A one-dimensional cluster A₂B with contact forces

The real line holds two bosons A of mass 5 and one particle B of mass 2. H = Σpᵢ²/2mᵢ + Σgᵢⱼδ(xᵢ − xⱼ) over three pairs (ħ = 1), where g(AA) = −2 and g(AB) = −1. Is A₂B stable, and where is the bottom E of its spectrum?

Decimal bounds, including those on the margin of stability, are rounded outwards (lower ones down, upper ones up). Percentages come from the printed bounds.

A pair of reduced mass μ has the cusp exp(−κ|x|), with κ = −μg: κ(AA) = 2 × 5/2 = 5 and κ(AB) = 1 × 10/7 = 10/7. So A₂ is bound at −½ × 5 × 2 = −5 and AB is bound at −½ × 10/7 × 1 = −5/7.

Hall–Post: the internal kinetic energy is the sum of the pairs' relative ones with weights (mᵢ + mⱼ)/12, and each weight divides that pair's energy. That gives E ≥ −5/(5/6) − 2 × (5/7)/(7/12) = −414/49 ≥ −8.4490.

Barta: E is at least the least Hψ/ψ of any positive ψ. The product ψ of the three cusps cancels every δ, and decays in each gap at the rate a = Σκ of the pairs spanning it. With vᵢ = −∂ᵢ ln ψ/mᵢ, the two orderings up to reflection have
ordering | a | v | Hψ/ψ = −Σ½mv² | probability
AAB | 45/7, 20/7 | −9/7, 5/7, 10/7 | −405/98 − 125/98 − 100/49 = −365/49 | 9/11
ABA | 45/7, 45/7 | −9/7, 0, 9/7 | −405/98 − 405/98 = −405/49 | 2/11
The least value, in ABA, proves E ≥ −405/49 ≥ −8.2654. The probabilities go as 1/Πa, halved for ABA with no separate mirror image, and averaging gives E ≤ −585/77 ≤ −7.5974.

The v need not be a gradient. Squaring ∂ᵢ + mᵢvᵢ proves E ≥ −max Σ½mv² whenever the separation speeds of two neighbours, before and after their exchange, add up to at least −2g: 4 for AA and 2 for AB. The optimum rounds to this, with v reversed and negated in mirror images.
ordering | v | Σ½mv²
AAB | −1.3, 0.7, 1.47 | 7.6109
ABA | −1.23, 0, 1.23 | 7.5645
In AAB, for instance, AA has 2 × 2 = 4 and AB has 0.77 + 1.23 = 2 with ABA. Hence E ≥ −7.6109.

For an upper bound, let the rate in a gap depend freely on the two groups that it separates: a = 6.4 for A–AB and 2.9 for B–A₂.
ordering | probability | v | Σ½mv² | contacts Σga
AAB | 0.8153 | −1.28, 0.7, 1.45 | 7.424 | −12.8 − 2.9 = −15.7
ABA | 0.1847 | −1.28, 0, 1.28 | 8.192 | −6.4 − 6.4 = −12.8
The unrounded entries give E ≤ −7.5988, and sums of 3, 8 and 24 such functions, with identical particles told apart and then symmetrized, give −7.5995, −7.5999 and −7.5999 (0.54 s).

Against E ≤ −7.5999, relative gaps are 11% for Hall–Post, 8.8% for Barta and 0.026% for the unrounded v, whose bound is −7.6019 (9 ms). Uncertified, the optimum's multipliers (and the trial state) give probability 0.807 (0.812) to AAB and 0.193 (0.188) to ABA, while ⟨δ⟩ is 5.22 (5.22) for AA and 2.38 (2.38) for AB.

Thresholds are −5 for B + A₂ and −5/7 for A + AB. So A₂B is stable, by at least 2.5999 and at most 2.6019, against B + A₂.